Bottom of the lowest band, from local energies, in a body-centred cubic lattice with space group Im3̄

A particle in the infinite continuum has H = −∇² + V, where

V = −C₁
C₁ = cos(3x + y) + cos(3x − y) + cyclic

Lengths are in units of a/2π and energies of (2πħ/a)²/2m, for a cube of side a. Reciprocal vectors G = (h, j, l) have integer entries with h + j + l even, and |G|² = h² + j² + l². Bound the least energy E₀, which is measured from V's mean. “+ cyclic” adds the two images, under x → y → z → x, of all the terms before it in its sum.

Bounds and percentage ranges are rounded outwards (lower limits down, upper ones up). Percentages come from the printed numbers.

Term by term, V ≥ v = −(1×6) = −6. To improve on E₀ ≥ −6, write H = (∇ + ∇S)†·(∇ + ∇S) + ε, with S real and periodic. Here ε = V + ∇²S − |∇S|² is the local energy of exp(−S). The first term is nonnegative and annihilates exp(−S), so min ε ≤ E₀ ≤ max ε (Barta).

Build S from C₁. Each symmetrized wave C below has −∇²C = tC, so its coefficient in ∇Cᵢ·∇Cⱼ is that in CᵢCⱼ times (tᵢ + tⱼ − t)/2.

wave | t | size at most
C₁ | 10 | 6
C₂ = cos 2x + cos 2y + cos 2z | 4 | 3
C₃ = cos 3x cos 2y cos z + cyclic | 14 | 3
C₄ = cos 4x cos y cos 3z + cyclic | 26 | 3
C₅ = cos 6x + cos 6y + cos 6z | 36 | 3
C₆ = cos(6x + 2y) + cos(6x − 2y) + cyclic | 40 | 6

C₁² = 3 + C₂ + 4 C₃ + 4 C₄ + C₅ + (1/2) C₆, so |∇C₁|² = 30 + 8 C₂ + 12 C₃ − 12 C₄ − 8 C₅ − 5 C₆

For S = s₁C₁, ε has mean −30 s₁², and its terms include C₁ times −1 − 10 s₁.

The coefficient −0.1 would make ∇²S cancel V. Taking just that, S = −0.1 C₁ gives
ε = −0.3 − 0.08 C₂ − 0.12 C₃ + 0.12 C₄ + 0.08 C₅ + 0.05 C₆.
The waves add up to at most 1.5000 in size, so E₀ ≥ −1.800.

Tuned for the true minimum, S = −0.098 C₁ gives
ε = −0.28812 − 0.02 C₁ − 0.076832 C₂ − 0.115248 C₃ + 0.115248 C₄ + 0.076832 C₅ + 0.04802 C₆.
Subdivision proves −0.895 ≤ ε ≤ 0.11 everywhere.

Since min ε is concave in S, it can be maximized numerically, and then proved by subdivision. The listed waves join S in order of their terms' sizes in the last ε above. The shortfall is measured from the upper end of −0.303 ≤ E₀ ≤ −0.302, which Ritz's method and a Schur complement give in 641 fully symmetric functions (the ground state is positive, so it has that symmetry).

waves in S | rounded coefficient of C₁ | E₀ ≥ | relative shortfall | time
C₁ | −0.098 | −0.895 | 196% | 77 ms
+ C₃, C₄ | −0.096 | −0.836 | 177% | 0.6 s
+ C₂, C₅, C₆ | −0.099 | −0.424 | 40% | 0.9 s

Add one wave to C₁ and optimize again. C₂ with a rounded coefficient of −0.034 gives E₀ ≥ −0.787 (removing 18% of the shortfall), C₃ with −0.024 gives −0.872 (3.9%), C₄ with 0.0094 gives −0.849 (7.8%), C₅ with 0.0020 gives −0.737 (27%) and C₆ with 0.0022 gives −0.620 (46%).

Second-order perturbation theory gives −1²×3/10 ≈ −0.3000, which is provably too high, by 0.66% to 1.00% of |E₀|.